The Neumann gap of a polyomino of 19 squares

· · · · A ·
B C · D E ·
F G H I J K
L M N O · ·
P Q R · · ·
· S · · · ·

With ∂ψ/∂n = 0 on the boundary of these 19 unit squares, the continuum −∇² has λ₁ = 0. Bound λ₂. Refine the bounds with high-order elements.

Bounds are rounded outwards (lower ones down, upper ones up). Widths come from the printed bounds.

Let m be the mean of ψ on a square. Over adjacent pairs, Σ(m − m′)² ≤ ∫|∇ψ|², and the variance within the squares is at most ∫|∇ψ|²/π². Adding the variances between and within them gives 1/λ₂ ≤ 1/a + 1/π², where a is the gap of the squares' graph Laplacian.

Dropping BF, EJ, FL, GM, IO, PQ and QR leaves a tree. Join every pair of squares by its path. By Cauchy–Schwarz, 19/a is at most the largest total length of the paths through one link.

link | smaller side | sizes | each side's summed distances to it | total length
HN | LMNOPQRS | 8, 11 | 13, 23 | 8×11 + 11×13 + 8×23 = 415
HI | ADEIJK | 6, 13 | 9, 29 | 6×13 + 13×9 + 6×29 = 369
MN | LMPQS | 5, 14 | 6, 36 | 5×14 + 14×6 + 5×36 = 334
GH | BCFG | 4, 15 | 4, 36 | 4×15 + 15×4 + 4×36 = 264
DI | ADE | 3, 16 | 3, 45 | 3×16 + 16×3 + 3×45 = 231
DE | AE | 2, 17 | 1, 61 | 2×17 + 17×1 + 2×61 = 173
LM | LP | 2, 17 | 1, 53 | 2×17 + 17×1 + 2×53 = 157
MQ | QS | 2, 17 | 1, 53 | 2×17 + 17×1 + 2×53 = 157
CG | BC | 2, 17 | 1, 52 | 2×17 + 17×1 + 2×52 = 155
IJ | JK | 2, 17 | 1, 48 | 2×17 + 17×1 + 2×48 = 147
AE | A | 1, 18 | 0, 78 | 18 + 78 = 96
LP | P | 1, 18 | 0, 70 | 18 + 70 = 88
QS | S | 1, 18 | 0, 70 | 18 + 70 = 88
BC | B | 1, 18 | 0, 69 | 18 + 69 = 87
JK | K | 1, 18 | 0, 65 | 18 + 65 = 83
FG | F | 1, 18 | 0, 54 | 18 + 54 = 72
NO | O | 1, 18 | 0, 46 | 18 + 46 = 64
NR | R | 1, 18 | 0, 46 | 18 + 46 = 64

So a ≥ 19/415 and λ₂ ≥ 0.0455. The full Laplacian has the diagonal (1, 2, 2, 2, 3, 3, 4, 3, 4, 3, 1, 3, 4, 4, 2, 2, 4, 2, 1). With 0.154 taken off it, the pivots are 0.846, 1.85, 1.30, 1.85, 1.12, 2.08, 2.12, 2.37, 2.62, 1.12, −0.050, 2.18, 2.73, 4.01, 5.23, 1.20, 2.04, 0.914, 0.0010. Only K's is negative, so a > 0.154 and λ₂ ≥ 0.151. From above, try a bilinear ψ with these corner values:

  ·   ·   ·   ·  21  21   ·
−11 −10 −10  15  18  20   ·
−11 −10  −6   8  14  18  20
−11 −10  −5   2   9  18  20
−11 −10  −7  −2   3   ·   ·
−12 −11  −9  −7   ·   ·   ·
  · −11 −11   ·   ·   ·   ·

Summed from A to S, ∫|∇ψ|² = (34 + 6 + 64 + 312 + 112 + 6 + 124 + 748 + 436 + 316 + 24 + 6 + 106 + 274 + 370 + 12 + 52 + 156 + 16)/6 = 529, ∫ψ² = (14416 + 3972 + 2944 + 6960 + 11080 + 3972 + 2224 + 364 + 2668 + 7984 + 13008 + 3972 + 2356 + 460 + 508 + 4362 + 3106 + 1482 + 3976)/36 = 14969/6 and ∫ψ = −1/4. Without its mean, ψ gives λ₂ ≤ 0.213. On triangles of diameter h, Crouzeix–Raviart elements with Liu's correction, and conforming linear ones, give these lower and upper bounds:

h | edges | lower | upper | width/upper | time
1 | 127 | 0.167 | 0.214 | 22% | 10 ms
1/2 | 482 | 0.179 | 0.198 | 9.6% | 20 ms
1/4 | 1876 | 0.1841 | 0.1912 | 3.7% | 50 ms
1/8 | 7400 | 0.1861 | 0.1890 | 1.5% | 0.3 s (also bounding λ₃ to λ₆)

The finest mesh also proves λ₃ ≥ ρ = 0.538. For a normalized trial state u of energy Λ < ρ and a field σ with div σ = −Λu and σ·n = 0 on the walls, let η² = ∫|σ − ∇u|². Lehmann–Goerisch gives 1/λ₂ ≤ 1/Λ + ρη²/(Λ²(ρ − Λ)).

degree | triangles | η² | lower | upper Λ | width/upper | time
2 | 76 | 0.0053 | 0.1833 | 0.19121 | 4.1% | 10 ms
3 | 268, graded | 7.01×10⁻⁵ | 0.18745 | 0.1875673 | 0.063% | 40 ms
4 | 460, graded | 1.9×10⁻⁶ | 0.1875153 | 0.1875183 | 0.0016% | 0.1 s